Bounds on the addition energy of an 11-site piece of the triangular lattice in the Hubbard model

The sites, with one orbital each, lie on a triangular grid:

 1   2   3       4   5
   6       7   8   9
        10
          11

The 13 nearest-neighbour bonds are 1–2–3, 4–5, 7–8–9, 10–11, 1–6, 2–6, 3–7, 4–8, 4–9, 5–9 and 7–10. The Hamiltonian is H = −t Σ hᵢⱼ + U Σ nᵢ↑nᵢ↓, where hᵢⱼ = Σσ (c†ᵢσ cⱼσ + h.c.) hops along a bond. Here t = −1 and U = 4, so energies are in units of |t|.

E(N) is the lowest energy of this finite lattice model with N electrons and any spin. We bound Δ = E(10) + E(8) − 2E(9).

Bounds are rounded outwards (lower ones down, upper ones up). Differences and percentages come from the printed numbers.

The one-electron levels are −2.1236, −1.5186, −1.2369, −1 (twice), −0.5281, 0.1327, 0.7355, 1.6282, 2.2232 and 2.6876, so nine free electrons leave an open shell, with three in the two orbitals at −1.

energy | N = 8 | N = 9 | N = 10 | second difference
free electrons | −11.7582 | −12.7582 | −13.7582 | 0.0000
least interaction energy | 0 | 0 | 0 | 0
best determinant found (upper bounds) | −7.801 | −7.204 | −6.205 | 0.402
Lanczos vector (upper bounds) | −8.734 | −8.225 | −7.459 | 0.257

The Lanczos vectors have spins 0, 1/2 and 0. To prove Δ > 0, lower bounds on E(8) and E(10) must add up to more than 2×(−8.225) = −16.450. For each N we minimize ⟨H⟩ over moments for which ⟨A†B⟩ is a positive semidefinite matrix and ⟨A†(Σnᵢ − N)⟩ = 0, averaging over the four permutations of the sites that preserve H, and verify the dual solution in interval arithmetic. For N = 9 every multiplet has a member with total Sᶻ = ½, so that is fixed too. Rung 0 draws A and B from 1, cᵢσ, nᵢ, nᵢ↑nᵢ↓, cᵢ↑cᵢ↓ and the spins Sᵢ, and each later rung adds a family, all together with adjoints, spin-rotated images and i ↔ j.

rung | added | most moments | seconds | E(8) ≥ | E(9) ≥ | E(10) ≥ | Δ ≥ | Δ ≤
0 | – | 515 | 0.3 | −11.758 | −12.757 | −13.275 | −8.583 | 9.321
1 | nᵢ↓cᵢ↑ on the 11 sites | 739 | 0.4 | −10.138 | −9.829 | −9.162 | −2.850 | 3.465
2 | Sᶻᵢcⱼ↑ + S⁻ᵢcⱼ↓ on the 13 bonds | 1599 | 2.3 | −9.064 | −8.739 | −8.046 | −0.660 | 1.285
3 | Sᶻᵢcₖ↑ + S⁻ᵢcₖ↓ on the 10 pairs i, k two bonds apart | 2833 | 7.9 | −8.985 | −8.656 | −7.941 | −0.476 | 1.119
4 | nᵢcⱼ↑ on the 13 bonds | 4498 | 32 | −8.911 | −8.554 | −7.833 | −0.294 | 0.915

No rung decides the sign of Δ, which the trial states put at 0.257. The last brackets on the three energies are 0.177, 0.329 and 0.374 wide, which makes that on Δ 1.209 wide, or 470% of the trial states' |Δ|.

Rung 3 gives these bounds when it is told less about the sector.

rung 3 with | E(8) ≥ | E(9) ≥ | E(10) ≥ | Δ ≥ | Δ ≤
no condition on Sᶻ | −8.985 | −8.661 | −7.941 | −0.476 | 1.129
only ⟨Σnᵢ⟩ = N | −8.985 | −8.661 | −7.941 | −0.476 | 1.129

These are some of the last rung's uncertified moments, with the symmetry-averaged trial states' in brackets.

moment | N = 8 | N = 9 | N = 10
⟨n₁⟩ | 0.705 (0.691) | 0.814 (0.741) | 0.957 (1.038)
⟨n₂⟩ | 0.778 (0.784) | 0.846 (0.836) | 0.929 (0.911)
⟨n₃⟩ | 0.728 (0.733) | 0.781 (0.774) | 0.862 (0.886)
⟨n₄⟩ | 0.776 (0.786) | 0.816 (0.839) | 0.886 (0.871)
⟨n₅⟩ | 0.702 (0.685) | 0.805 (0.870) | 0.921 (0.951)
⟨n₇⟩ | 0.713 (0.692) | 0.794 (0.804) | 0.858 (0.791)
⟨n₈⟩ | 0.707 (0.710) | 0.775 (0.765) | 0.860 (0.825)
Σ⟨nᵢ↑nᵢ↓⟩ | 0.348 (0.402) | 0.520 (0.576) | 0.747 (0.821)

Around other electron numbers, rung 2 gives:

N | E(N) ≥ | E(N) ≤ | Δ ≥ | trial Δ | Δ ≤
5 | −7.488 | −7.302 | – | – | –
6 | −8.398 | −8.090 | −0.263 | 0.309 | 0.925
7 | −8.955 | −8.569 | −0.324 | 0.314 | 1.086
8 | −9.064 | −8.734 | −0.226 | 0.674 | 1.334
9 | −8.739 | −8.225 | −0.660 | 0.257 | 1.285
10 | −8.046 | −7.459 | −0.584 | 0.415 | 1.589
11 | −6.763 | −6.278 | −0.197 | 0.845 | 1.815
12 | −4.707 | −4.252 | −0.305 | 0.477 | 1.387
13 | −2.046 | −1.749 | – | – | –